The saturation field of the spin-(½, ½, 1) Heisenberg diamond chain with bonds between its nodes

Each cell n ∈ ℤ has spins aₙ, bₙ and cₙ of lengths ½, ½ and 1 (ħ = 1), and

H = H₀ − h Sᶻ_total, with H₀ = Σₙ [aₙ·bₙ + aₙ·cₙ + bₙ·aₙ₊₁ + cₙ·aₙ₊₁ + 0.5 (bₙ·cₙ + aₙ·aₙ₊₁)].

Bracket h_sat, the least h at which the polarized state is a ground state.

Upper bounds are rounded up, after adding a tiny safety margin.

The polarized state has ⟨H₀⟩ = 2 × 1/4 + 2 × 1/2 + 0.5 × 1/2 + 0.5 × 1/4 = 1.875 per cell. A magnon (one spin lowered by a step) of momentum k costs an eigenvalue of h + T, where the Hermitian matrix T has

T_aa = −3.5 + 0.5 cos k, T_bb = −1.5, T_cc = −1.25, T_ab = 0.5 (1 + e^(−ik)), T_ac = 0.5√2 (1 + e^(−ik)), T_bc = 0.25√2.

With u = cos k, det(h + T) = (h − 4)(h − 1.75)(h + 0.5u − 0.5). The largest root in h is the same at every k (a flat band). Below it a magnon lowers the energy, so h_sat ≥ h₁ = 4.

For each spin let ν = s − Sᶻ and β = S⁺/√(2s). Then, summing the quadratic form over sites, H = const + β†(h + T)β + V, with

V = Σₙ [ν(aₙ)ν(bₙ) + ν(aₙ)ν(cₙ) + ν(bₙ)ν(aₙ₊₁) + ν(cₙ)ν(aₙ₊₁) + 0.5 [ν(bₙ)ν(cₙ) + ν(aₙ)ν(aₙ₊₁)] + (h − 1.25) ν(cₙ)(ν(cₙ) − 1)/2].

At h = 4, with |A|² = A†A, β†(h + T)β = Σₙ [(1/40) |2a⁺ₙ + 10b⁺ₙ + c⁺ₙ + 2a⁺ₙ₊₁|² + (3/20) |a⁺ₙ + 3c⁺ₙ + a⁺ₙ₊₁|²]. Every part is nonnegative at h₁, so h_sat = h₁ exactly.

For comparison, H is the sum of the translates of

K = a₁·b₁ + a₁·c₁ + b₁·a₂ + c₁·a₂ + (1/2) (b₁·c₁ + a₁·a₂) − h[(1/2) (aᶻ₁ + aᶻ₂) + bᶻ₁ + cᶻ₁],

whose polarized state lies below all its states with 1, 2, 3 and 4 magnons beyond h ≈ 4.00000, 3.457, 1.600 and 0.762 respectively (no larger number needs more than the highest of these), so h_sat ≤ 4.00001.

With coupling g on bₙ·cₙ + aₙ·aₙ₊₁, the cluster c₁…b₃ confirms each h₁ as h_sat to 0.00001:

g | h₁ | reached at
−0.5 | 4 | k = 0
0.25 | 4 | k = 0
0.75 | 4.5 | k = π
1 | 5 | k = π
1.5 | 6 | k = π
2 | 7 | k = π